Weighted clusters for a compass–Γ-type model on the stacked kagome lattice, K = (1, 1), Γ = −0.3

Spins 1/2 with Pauli matrices σ = (X, Y, Z) sit on the infinite stacked kagome lattice (identical layers directly above each other). Its 3D cell has three sites (A1 to A3), and A2(1,−1,0) is A2 shifted by (1,−1,0) cells. Each cell's nine bonds form two symmetry classes:
class 1, K₁ = 1: x-bonds A1–A2(1,−1,0), A1–A3(0,−1,0), A2–A3(−1,0,0); y-bonds A1–A2, A1–A3, A2–A3 (in a layer, making sheets)
class 2, K₂ = 1: z-bonds A1–A1(0,0,1), A2–A2(0,0,1), A3–A3(0,0,1) (between layers, making chains)
H = Σ K σᵞᵢσᵞⱼ + Γ Σ (σᵅᵢσᵝⱼ + σᵝᵢσᵅⱼ) counts each bond once, with Γ = −0.3. Here γ is the bond's own axis, and α and β are the other two. Bound the ground-state energy per site, e.

Bounds are rounded outwards (lower ones down, upper ones up), and a tiny safety margin can shift even round values. Gaps and percentages come from the printed numbers.

Let k₁, k₂ be the means of ⟨σᵞσᵞ⟩ over each class and g₁, g₂ those of ⟨σᵅσᵝ + σᵝσᵅ⟩ over each class. Then e = 2k₁ + k₂ − 0.6 g₁ − 0.3 g₂. A symmetry that permutes the bonds' axes permutes X, Y and Z with them, by a rotation that includes time reversal if the permutation is odd. One bond is diagonal in Bell states, with levels −1, −1, 1.6, 0.4. Term by term, e ≥ −3 × 1 = −3.0000.

Any state bounds e from above. These repeat a unit along the given cell vectors, perhaps with commuting or disjoint gates on top, so that interval arithmetic can evaluate them on the infinite lattice.
optimized unit | repeated by | e ≤
twelve unentangled spins | (1,0,1) (1,−2,0) (0,0,2) | −1.2145
six spins with 18 commuting gates exp(−iθSᶻSᶻ), one a bond, in local axes | (1,0,0) (0,1,1) (0,0,2) | −1.3066
one 12-site cluster | (1,0,1) (1,−2,0) (0,0,2) | −1.2777
one 12-site cluster joined by three 4-site gates | (1,0,1) (1,−2,0) (0,0,2) | −1.3115

For Anderson's cluster bound, spread one cell's total couplings, 6 for k₁, 3 for k₂, −1.8 for g₁ and −0.9 for g₂, over the matching terms in a cluster, to make an operator W. Averaged over its symmetry copies, ⟨W⟩ = 3e in the ground state, so e ≥ λ/3 for its lowest eigenvalue λ. The weights can be tuned, and other terms added with weights that cancel over equivalent places, since neither changes that average. These are five of 30 clusters tried with tuned weights, each the best trade-off of bound and simplicity in its size range, except III, picked as a weaker contrast:
I, a square with one of its 14 neighbours: A1, A2, A2(0,0,1), A1(0,0,1), A3
II, a square with three of its 14 neighbours: A1, A2, A2(0,0,1), A1(0,0,1), A3, A3(0,0,1), A3(0,−1,0)
III, A1 with its six neighbours: A1, A1(0,0,1), A1(0,0,−1), A2, A3, A3(0,−1,0), A2(1,−1,0)
IV, a square with two of its 14 neighbours and two further sites: A1, A2, A2(0,0,1), A1(0,0,1), A3, A3(0,0,1), A3(0,0,−1), A3(0,0,2)
V, a class-2 bond with nine of its ten neighbours: A1, A1(0,0,1), A2, A2(0,0,1), A3, A3(0,0,1), A2(1,−1,0), A2(1,−1,1), A3(0,−1,0), A3(0,−1,1), A1(0,0,−1)

The table has certified lower bounds on e, with the number of free weights in brackets. The gap is from a row's best bound to the best trial state's energy, relative to that energy's magnitude, 1.3115.
cluster | sites | bonds by class | equal weights | tuned weights | added pair terms | added four-site terms | gap | seconds
I | 5 | 4+2 | −1.6459 | −1.5958 (4) | −1.5237 (34) | −1.5131 (115) | 15% | 0.6
II | 7 | 7+3 | −1.5950 | −1.5250 (16) | −1.4819 (157) | not run | 13% | 14
III | 7 | 6+2 | −1.7889 | −1.6628 (2) | −1.4590 (14) | none free | 11% | 0.6
IV | 8 | 6+5 | −1.5599 | −1.5122 (6) | −1.4648 (57) | not run | 12% | 3
V | 11 | 12+6 | −1.4814 | −1.4601 (10) | not run | not run | 11% | 7
On III, tuned weights close 26% of the gap from −1.7889, added pair terms 43% and added four-site terms none.

Number the sites of V from 1 to 11. Each row's terms share its weight evenly.
for | terms | equal weight | mean in a ground state of that W | tuned weight
k₁ | 1–3, 1–5, 1–7, 1–9 | 2 | −0.143 | 2.41
k₁ | 2–4, 2–6, 2–8, 2–10 | 2 | −0.177 | 1.99
k₁ | 3–5, 7–9 | 1 | −0.306 | 0.85
k₁ | 4–6, 8–10 | 1 | −0.290 | 0.75
k₂ | 1–2 | 0.5 | −0.765 | 1.01
k₂ | 1–11 | 0.5 | −0.875 | 0.27
k₂ | 3–4, 5–6, 7–8, 9–10 | 2 | −0.759 | 1.72
g₁ | 1–3, 1–5, 1–7, 1–9 | −0.6 | 0.458 | −0.73
g₁ | 2–4, 2–6, 2–8, 2–10 | −0.6 | 0.474 | −0.61
g₁ | 3–5, 7–9 | −0.3 | 0.464 | −0.23
g₁ | 4–6, 8–10 | −0.3 | 0.429 | −0.23
g₂ | 1–2 | −0.15 | −0.079 | −0.45
g₂ | 1–11 | −0.15 | 0.051 | −0.04
g₂ | 3–4, 5–6, 7–8, 9–10 | −0.6 | 0.078 | −0.41
Equal weights let k₁ be −0.306 on 3–5 but −0.143 on the equivalent 1–3. Tuning gives these two terms the weights 0.43 and 0.60, and both means become −0.197 in a mixture of the tuned W's lowest states. With these rounded weights, interval Cholesky factorization proves W ≥ −4.3801, so e ≥ −1.4601.

The best lower bound is the table's entry for III with added pair terms, whose certificate isn't printed. So −1.4590 ≤ e ≤ −1.3115, which is 0.0970 to 0.2445 below the unentangled state's −1.2145. Diagonalizing 12 sites with periods (1,0,1) (1,−1,−1) (0,1,−2) gives an uncertified −1.3256.
uncertified mean | optimum of cluster III | best trial state | difference × coefficient in e
k₁ | −0.2253 | −0.1559 | 0.1388
k₂ | −0.7722 | −0.7363 | 0.0359
g₁ | 0.3542 | 0.3863 | −0.0193
g₂ | 0.0786 | 0.1055 | −0.0081
The last column adds up to 0.1473, which differs from cluster III's gap of 0.1475 owing to rounding.

Retuning cluster IV, without added terms, at other values of Γ gives these bounds, beside its uncertified means:
Γ | e ≥ | k₁ | k₂ | g₁ | g₂
−0.9 | −2.4568 | −0.01 | −0.65 | 0.93 | 0.13
−0.7 | −2.0783 | −0.07 | −0.69 | 0.85 | 0.09
−0.5 | −1.7534 | −0.14 | −0.74 | 0.70 | 0.05
−0.1 | −1.3928 | −0.28 | −0.81 | 0.13 | 0.01
0.1 | −1.3928 | −0.28 | −0.81 | −0.13 | −0.01
0.5 | −1.7534 | −0.14 | −0.74 | −0.70 | −0.05
Used as a trial state at another Γ, the original ground state has energy e + (2g₁ + g₂)(Γ + 0.3), which can't be below that row's bound. Since e ≤ −1.3115, Γ = 0.1 gives 2g₁ + g₂ ≥ (−1.3928 + 1.3115)/0.4 ≥ −0.204 and Γ = −0.9 gives 2g₁ + g₂ ≤ (−2.4568 + 1.3115)/(−0.6) ≤ 1.909.